Cutting an acyclic C₁₀H₁₂ non-Kekulé diradical into fragments: lower bounds in the Hubbard model

The molecule is C₁₀H₁₂, with the SMILES [CH2]C=CC(C=C[CH2])=CC=C. Its 10 carbons, numbered in that order, have one π orbital each, and the nine bonds are 1–2–…–7, 8–9–10 and 4–8. The Hamiltonian is H = −t Σ hᵢⱼ + U Σ nᵢ↑nᵢ↓, where hᵢⱼ = Σσ (c†ᵢσ cⱼσ + h.c.) hops along a bond. Here t = 1 and U = 6, so energies are in units of t.

We bound E₀, the lowest energy of this finite lattice model with 10 π electrons, using interacting pieces of at most five atoms.

Bounds are rounded outwards (lower ones down, upper ones up). Gaps and percentages come from the printed numbers.

From above, the best determinant found, with Sᶻ = 1, gives −2.916 and a Lanczos vector of spin 1 over 63,504 determinants gives E₀ ≤ −3.811, with a hopping energy of −6.97. For a lower bound, put xᵢ = nᵢ − 1 and qᵢ = xᵢ²/2. Since Σxᵢ = 0, the on-site terms equal 6Σqᵢ. If H is cut into pieces, E₀ is at least the sum of their lowest eigenvalues, each taken over all electron numbers N and spins S (Anderson's bound).

Start with the connected triples. Each term is shared equally among those of the nine pieces that contain it. Like pieces share a row.

piece | how many | N, S | energy ≥
−h₁₂ − (1/2)h₂₃ + 6q₁ + 3q₂ + (3/2)q₃ | 3 | 3, 1/2 | −0.8901
−(1/2)h₂₃ − (1/3)h₃₄ + 3q₂ + (3/2)q₃ + q₄ | 3 | 3, 1/2 | −0.5001
−(1/3)(h₃₄ + h₄₅) + (3/2)(q₃ + q₅) + q₄ | 3 | 3, 1/2 | −0.4270

So E₀ ≥ −3×0.8901 − 3×0.5001 − 3×0.4270 = −5.4516. The pieces' ground states disagree: ⟨h₂₃⟩ is 0.64 in {1, 2, 3} but 1.09 in {2, 3, 4} (the symmetry-averaged trial state has 0.69), and ⟨q₃⟩ is 0.030 in {1, 2, 3} but 0.094 in {2, 3, 4} (the trial state has 0.053). Moving a little of a term to the piece where it contributes the higher energy raises the sum.

The next table tunes the shares, then adds a free-electron piece that spans the whole graph (its minimum is −Σ|one-electron levels|), and then lets overlapping pieces trade terms Sᵢ·Sⱼ, xᵢxⱼ and longer hops that cancel in the sum. A piece that lies inside a larger one is dropped.

pieces | how many | atoms in each | equal | tuned | free piece | trades | gap/hopping energy | seconds
bonds | 9 | 2 | −8.607 | −8.431 | −7.715 | −7.715 | 56% | 0.5
stars (an atom and its neighbours) | 7 | 3–4 | −5.321 | −4.435 | −4.435 | −4.257 | 6.4% | 1.5
connected triples | 9 | 3 | −5.452 | −4.751 | −4.751 | −4.622 | 12% | 1.2
connected sets of four | 10 | 4 | −5.729 | −4.183 | −4.183 | −4.032 | 3.2% | 2.1
bonds with all their neighbours | 6 | 4–5 | −5.234 | −4.128 | −4.128 | −3.993 | 2.6% | 2.7

For the bonds with all their neighbours, the three steps remove 78%, 0% and 9% of the equal shares' gap.

Here is a whole certificate on the bonds with all their neighbours, with the shares from the column “trades” rounded. One piece is left with no terms. Copies are images under the symmetries of H. A piece's slack is its mean in the symmetry-averaged trial state less its bound.

piece | copies | N, S | energy ≥ | slack
−h₁₂ − 0.95h₂₃ − 0.59h₃₄ + 6q₁ + 5.93q₂ + 5q₃ + 0.09q₄ − 0.23x₂x₃ − 0.53x₂x₄ − 1.11x₃x₄ − 0.03S₂·S₃ − 0.11S₂·S₄ − 0.43S₃·S₄ | 3 | 4, 0 | −0.984 | 0.027
−0.05h₂₃ − 0.11h₃₄ − 0.15(h₄₅ + h₄₈) + 0.07q₂ + 0.88q₃ + 1.91q₄ + 0.06(q₅ + q₈) + 0.23x₂x₃ + 0.53x₂x₄ + 0.91x₃x₄ + 0.06(x₃x₅ + x₃x₈) + 0.1(x₄x₅ + x₄x₈) − 0.12x₅x₈ + 0.03S₂·S₃ + 0.11S₂·S₄ + 0.19S₃·S₄ − 0.06(S₃·S₅ + S₃·S₈) + 0.12(S₄·S₅ + S₄·S₈ + S₅·S₈) | 3 | 5, 1/2 | −0.358 | 0.044

So E₀ ≥ −3×0.984 − 3×0.358 = −4.026. The slacks of all copies add up to 0.213, which is this certificate's gap up to rounding, and 62% of that lies in the piece on {2, 3, 4, 5, 8} and its images. The best entry in the table of all the cuts gives −3.993 ≤ E₀ ≤ −3.811.